Bounds on the pair-binding energy of an 11-site piece of the triangular lattice in the attractive Hubbard model

The sites, with one orbital each, lie on a triangular grid:

   1   2   3   4
 5   6       7   8
           9  10
        11

The 16 nearest-neighbour bonds are 1–2–3–4, 5–6, 7–8, 9–10, 1–5, 1–6, 2–6, 3–7, 4–7, 4–8, 7–9, 7–10, 8–10 and 9–11. The Hamiltonian is H = −t Σ hᵢⱼ + U Σ nᵢ↑nᵢ↓, where hᵢⱼ = Σσ (c†ᵢσ cⱼσ + h.c.) hops along a bond. Here t = 1 and U = −3, so energies are in units of t.

E(N) is the lowest energy of this finite lattice model with N electrons and any spin. We bound Δ = E(10) + E(8) − 2E(9).

Bounds are rounded outwards (lower ones down, upper ones up). Differences and percentages come from the printed numbers.

The one-electron levels are −3.2994, −2.6091, −1.3232, −0.6634, 0, 0.4244, 1, 1.1415, 1.5372, 1.6949 and 2.0969, so nine free electrons leave an open shell, with one in the orbital at 0. Site by site, the frontier orbital is (0, 0.45, 0, −0.45, −0.45, 0, 0, 0, 0, 0.45, −0.45) at 0.

energy | N = 8 | N = 9 | N = 10 | second difference
free electrons | −15.7902 | −15.7902 | −15.7902 | 0.0000
least interaction energy | −12 | −12 | −15 | −3
best determinant found (upper bounds) | −20.737 | −21.638 | −23.529 | −0.990
Lanczos vector (upper bounds) | −21.699 | −22.687 | −24.562 | −0.887

The Lanczos vectors have spins 0, 1/2 and 0. To prove Δ < 0, a lower bound on E(9) must exceed the mean of its neighbours' upper bounds, −23.1305. For each N we minimize ⟨H⟩ over moments for which ⟨A†B⟩ is a positive semidefinite matrix and ⟨A†(Σnᵢ − N)⟩ = 0, averaging over the symmetry (1↔6), and verify the dual solution in interval arithmetic. For N = 9 every multiplet has a member with total Sᶻ = ½, so that is fixed too. Rung 0 draws A and B from 1, cᵢσ, nᵢ, nᵢ↑nᵢ↓, cᵢ↑cᵢ↓ and the spins Sᵢ, and each later rung adds a family, all together with adjoints, spin-rotated images and i ↔ j.

rung | added | most moments | seconds | E(8) ≥ | E(9) ≥ | E(10) ≥ | Δ ≥ | Δ ≤
0 | – | 625 | 0.8 | −27.790 | −27.790 | −30.790 | −13.206 | 9.319
1 | nᵢ↓cᵢ↑ on the 11 sites | 899 | 1.4 | −22.348 | −23.613 | −25.417 | −2.391 | 0.965
2 | c†ⱼ↓cᵢ↑cᵢ↓ on the 16 bonds | 2369 | 16 | −22.256 | −23.404 | −25.307 | −2.189 | 0.547
3 | c†ᵢσ cⱼσ′ and cᵢσ cⱼσ′ on the 16 bonds | 4367 | 51 | −22.077 | −23.205 | −25.030 | −1.733 | 0.149

No rung decides the sign of Δ, which the trial states put at −0.887. The last brackets on the three energies are 0.378, 0.518 and 0.468 wide, which makes that on Δ 1.882 wide, or 212% of the trial states' |Δ|.

Rung 2 gives these bounds when it is told less about the sector. With only the mean number fixed, it admits an equal mixture of 8 and 10 electrons, so no list of operators could prove Δ < 0.

rung 2 with | E(8) ≥ | E(9) ≥ | E(10) ≥ | Δ ≥ | Δ ≤
no condition on Sᶻ | −22.256 | −23.870 | −25.307 | −2.189 | 1.479
only ⟨Σnᵢ⟩ = N | −22.257 | −23.871 | −25.308 | −2.191 | 1.481

These are some of the last rung's uncertified moments, with the symmetry-averaged trial states' in brackets.

moment | N = 8 | N = 9 | N = 10
⟨n₁⟩ | 0.631 (0.649) | 0.607 (0.599) | 0.605 (0.572)
⟨n₂⟩ | 0.731 (0.623) | 0.941 (0.953) | 1.085 (1.222)
⟨n₃⟩ | 1.002 (1.176) | 0.983 (1.025) | 1.040 (0.928)
⟨n₄⟩ | 0.633 (0.522) | 0.802 (0.788) | 0.920 (1.043)
⟨n₅⟩ | 0.603 (0.507) | 0.859 (0.816) | 1.044 (1.095)
⟨n₇⟩ | 0.608 (0.585) | 0.613 (0.577) | 0.620 (0.576)
⟨n₈⟩ | 0.742 (0.838) | 0.770 (0.689) | 0.877 (0.642)
Σ⟨nᵢ↑nᵢ↓⟩ | 2.581 (2.437) | 2.938 (2.722) | 3.597 (3.450)

Around other electron numbers, rung 2 gives:

N | E(N) ≥ | E(N) ≤ | Δ ≥ | trial Δ | Δ ≤
5 | −15.763 | −15.448 | – | – | –
6 | −18.467 | −18.074 | 0.368 | 1.233 | 2.019
7 | −20.017 | −19.467 | −1.789 | −0.839 | 0.261
8 | −22.256 | −21.699 | −0.023 | 1.244 | 2.358
9 | −23.404 | −22.687 | −2.189 | −0.887 | 0.547
10 | −25.307 | −24.562 | −0.395 | 1.120 | 2.610
11 | −26.115 | −25.317 | −2.335 | −0.907 | 0.689
12 | −27.662 | −26.979 | −0.352 | 1.323 | 2.689
13 | −28.195 | −27.318 | – | – | –